A bulk donor with Rashba coupling, in an in-plane Zeeman field

In effective atomic units, H = ½p² + 0.4(σ_xp_y − σ_yp_x) − ½σ_x − 1/r, with Pauli matrices σ. Enclose E, the lowest level with odd parity under x → −x combined with σ_x and odd parity in z, in the 3D continuum.

Bounds are rounded outwards (lower ones down, upper ones up). Gaps and percentages come from the printed numbers.

Without the attraction, H₀ has the lowest band ½p² − √((0.4p_y − 0.5)² + (0.4p_x)²). At its minimum the spin lies along the field, and the energy is E₀ = −0.4²/2 − 0.5 = −0.58. Below, a label (m, spin) stands for its normalized projection on the mirror sector.

Absorbing the coupling into a matrix gauge field costs at most (0.16 + 0.16)/2, so the diamagnetic inequality in z > 0 gives E ≥ −0.125 − 0.16 − 0.5 = −0.785. Giving 0.275p² to the attraction puts its lowest level in this sector, n = 2, at −0.125/0.55. Then the band of H₀ − 0.275p² starts at −0.4²/0.9 − 0.5 = −61/90. Together, E ≥ −0.90506. From above, the trial function r e^(−λr) with nℓ, m, spin = 2p, 0, ↑ has ⟨H⟩ = 0.5λ² − 0.5λ + 0.5, and λ = 0.5 gives E ≤ 0.375.

To prove E ≥ ε, show that H − ε has no negative eigenvalue. For a share t of the kinetic energy, write H − ε = [t(p² + λ²)/2 − 1/r] + W. The bracket is diagonal in the Sturmians, which are Coulomb functions with the common exponent λ and ⟨1/r⟩ = 1. Its entries are tλn − 1, with n = radial nodes + ℓ + 1, so only the first few are negative. If W ≥ 0, then W ≥ WP(PWP)⁻¹PW for any projector P (Aronszajn), and with P on a few Sturmians that leaves a finite matrix. For one function φ, with w = ⟨s, Wφ⟩ on each Sturmian s, the determinant changes sign, so that one negative eigenvalue is lifted, if ⟨φ, Wφ⟩ + Σw²/(tλn − 1) < 0. Sturmians left out of a table have w = 0.

Take t = 0.44, λ = 0.8 and ε = −0.79. Then the band of H₀ − 0.22p² starts at −0.4²/1.12 − 0.5 = −9/14. That is at least ε + tλ²/2 = −0.6492, so W ≥ 0. For the single Sturmian φ with nℓ, m, spin = 2p, 0, ↑,
  Wφ = [0.896/r + 0.47 + 0.4(σ_xp_y − σ_yp_x) − ½σ_x]φ.
The table has each operator's element between s and φ at λ = 1. By scaling, w is their sum with the weights 0.47/0.8 = 0.5875, 0.4 and −0.5/0.8 = −0.625, plus 0.896 for s = φ.
s (nℓ, m, spin) | overlap | σ_xp_y − σ_yp_x | σ_x | w | tλn − 1 | w²/(tλn − 1)
2p, 0, ↑ | 2 | 0 | −2 | 3.321 | −0.296 | −37.26
3p, 0, ↑ | −1 | 0 | 1 | −1.213 | 0.056 | 26.27
3d, 1, ↓ | 0 | −√2 | 0 | −0.5657 | 0.056 | 5.715
The last column and ⟨φ, Wφ⟩ = 3.321 add up to −2.0 < 0. That lifts the bracket's only negative entry, so E ≥ −0.79.

Now P takes all Sturmians with n ≤ N. The upper bound is Rayleigh–Ritz's in the same shells, with its own λ, and both are checked in interval arithmetic.
N | functions | λ | t | lower | upper | gap/binding | seconds, given λ
2 | 1 | 0.8 | 0.44 | −0.79 | 0.4 | 19 | 0.009
3 | 4 | 0.7 | 0.4 | −0.732 | −0.559 | 2.8 | 0.009
4 | 10 | 0.7 | 0.32 | −0.700 | −0.606 | 1.5 | 0.01
6 | 35 | 0.6 | 0.28 | −0.662 | −0.6355 | 0.42 | 0.01
8 | 84 | 0.6 | 0.233 | −0.6464 | −0.6412 | 0.083 | 0.03
11 | 220 | 0.6 | 0.22 | −0.64250 | −0.642339 | 0.0026 | 0.07
15 | 560 | 0.5 | 0.26 | −0.6423919 | −0.6423908 | 1.8e-5 | 0.5
The binding energy obeys 0.0623908 ≤ E₀ − E ≤ 0.0623919, and relative gaps use its lower end. The earlier lower bounds fall short of the best upper one by 229% (diamagnetic inequality), 421% (shared kinetic energy) and 237% (one-function projection).

Perturbation theory from −1/8 adds 0.5 at first order, and −0.16 (ℓ = 2) at second order. Its total, 0.215, is above the best upper bound by 1370% of the binding energy.

Keeping only the lowest angular momenta, at N = 11 and the same λ, with t searched afresh:
max ℓ | its weight in ψ at N = 15 (uncertified) | lower | upper
1 | 0.0015 | −0.79 | 0.4
2 | 0.2018 | −0.731 | −0.559
3 | 0.3066 | −0.698 | −0.607
4 | 0.2444 | −0.676 | −0.627
5 | 0.1399 | −0.662 | −0.6361

The best Ritz function's moments (uncertified), with the first trial's in brackets, are ⟨1/r⟩ ≈ 0.125 (0.250), ⟨r⟩ ≈ 9.35 (5.00), ⟨σ_xp_y − σ_yp_x⟩ ≈ −0.430 (0) and ⟨σ_x⟩ ≈ 0.988 (−1.00).

Other levels, bounded the same way:
sector | level | lower | upper | level − E ≥ | ≤
even mirror parity, even in z | 1 | −1.106599 | −1.106598 | −0.464209 | −0.464206
odd mirror parity, even in z | 1 | −0.732490 | −0.732489 | −0.090100 | −0.090097
even mirror parity, odd in z | 1 | −0.711150 | −0.711149 | −0.068760 | −0.068757

The sector's lowest level of H + gσ_x is concave in g, and its slope is the mean ⟨σ_x⟩. So the chords between lower bounds at ±g and E ≤ −0.6423908 enclose that mean.
g | lower at g | lower at −g | mean ≥ | ≤
0.1 | −0.5438988 | −0.7413481 | 0.9849 | 0.9896
0.01 | −0.6325175 | −0.6522708 | 0.98733 | 0.98800
0.002 | −0.6404167 | −0.6443674 | 0.9870 | 0.9883